The Neumann gap of a polyomino of 14 squares

· A B · · ·
· · C · · ·
· · D · · ·
E F G H I J
K L M · · N

With ∂ψ/∂n = 0 on the boundary of these 14 unit squares, the continuum −∇² has λ₁ = 0. Bound λ₂. Where is its eigenfunction steepest?

Bounds are rounded outwards (lower ones down, upper ones up). Widths come from the printed bounds.

Let m be the mean of ψ on a square. Over adjacent pairs, Σ(m − m′)² ≤ ∫|∇ψ|², and the variance within the squares is at most ∫|∇ψ|²/π². Adding the variances between and within them gives 1/λ₂ ≤ 1/a + 1/π², where a is the gap of the squares' graph Laplacian.

Dropping KL and LM leaves a tree. Join every pair of squares by its path. By Cauchy–Schwarz, 14/a is at most the largest total length of the paths through one link.

link | smaller side | sizes | each side's summed distances to it | total length
DG | ABCD | 4, 10 | 6, 19 | 4×10 + 10×6 + 4×19 = 176
GH | HIJN | 4, 10 | 6, 19 | 4×10 + 10×6 + 4×19 = 176
FG | EFKL | 4, 10 | 4, 21 | 4×10 + 10×4 + 4×21 = 164
CD | ABC | 3, 11 | 3, 29 | 3×11 + 11×3 + 3×29 = 153
HI | IJN | 3, 11 | 3, 29 | 3×11 + 11×3 + 3×29 = 153
BC | AB | 2, 12 | 1, 40 | 2×12 + 12×1 + 2×40 = 116
IJ | JN | 2, 12 | 1, 40 | 2×12 + 12×1 + 2×40 = 116
EF | EK | 2, 12 | 1, 32 | 2×12 + 12×1 + 2×32 = 100
AB | A | 1, 13 | 0, 52 | 13 + 52 = 65
JN | N | 1, 13 | 0, 52 | 13 + 52 = 65
EK | K | 1, 13 | 0, 44 | 13 + 44 = 57
FL | L | 1, 13 | 0, 34 | 13 + 34 = 47
GM | M | 1, 13 | 0, 28 | 13 + 28 = 41

So a ≥ 7/88 and λ₂ ≥ 0.0789. The full Laplacian has the diagonal (1, 2, 2, 2, 2, 3, 4, 2, 2, 2, 2, 3, 2, 1). With 0.12 taken off it, the pivots are 0.880, 0.744, 0.535, 0.012, 1.88, 2.35, −81.7, 1.89, 1.35, 1.14, 1.23, 1.23, 1.09, 0.0028. Only G's is negative, so a > 0.12 and λ₂ ≥ 0.118. From above, try a bilinear ψ with these corner values:

  · −23 −22 −21   ·   ·   ·
  · −23 −20 −18   ·   ·   ·
  ·   · −11 −11   ·   ·   ·
 −1  −1  −3   0  12  19  22
 −1  −1   0   3  11  21  23
 −1  −1   0   1   ·  24  24

Summed from A to N, ∫|∇ψ|² = (34 + 52 + 394 + 564 + 0 + 24 + 108 + 622 + 444 + 52 + 0 + 6 + 34 + 34)/6 = 1184/3, ∫ψ² = (17440 + 14788 + 8296 + 1686 + 36 + 66 + 54 + 1828 + 9150 + 16282 + 36 + 12 + 52 + 19060)/36 = 44393/18 and ∫ψ = 1/4. Without its mean, ψ gives λ₂ ≤ 0.161. On triangles of diameter h, Crouzeix–Raviart elements with Liu's correction, and conforming linear ones, give these lower and upper bounds:

h | edges | lower | upper | width/upper | time
1 | 97 | 0.132 | 0.160 | 18% | 10 ms
1/2 | 362 | 0.139 | 0.151 | 7.9% | 20 ms
1/4 | 1396 | 0.1423 | 0.1467 | 3.0% | 50 ms
1/8 | 5480 | 0.1435 | 0.1453 | 1.2% | 0.3 s (also bounding λ₃ to λ₆)

As the last mesh also gives λ₃ ≥ 0.204, the level is simple. An accurate trial state spends these percentages of its kinetic energy in each square, uncertified:

 ·  1  3  ·  ·  ·
 ·  · 16  ·  ·  ·
 ·  · 23  ·  ·  ·
<1  1 10 24 16  4
<1 <1  1  ·  ·  1

D, H and I take 63% of it, on 21% of the area.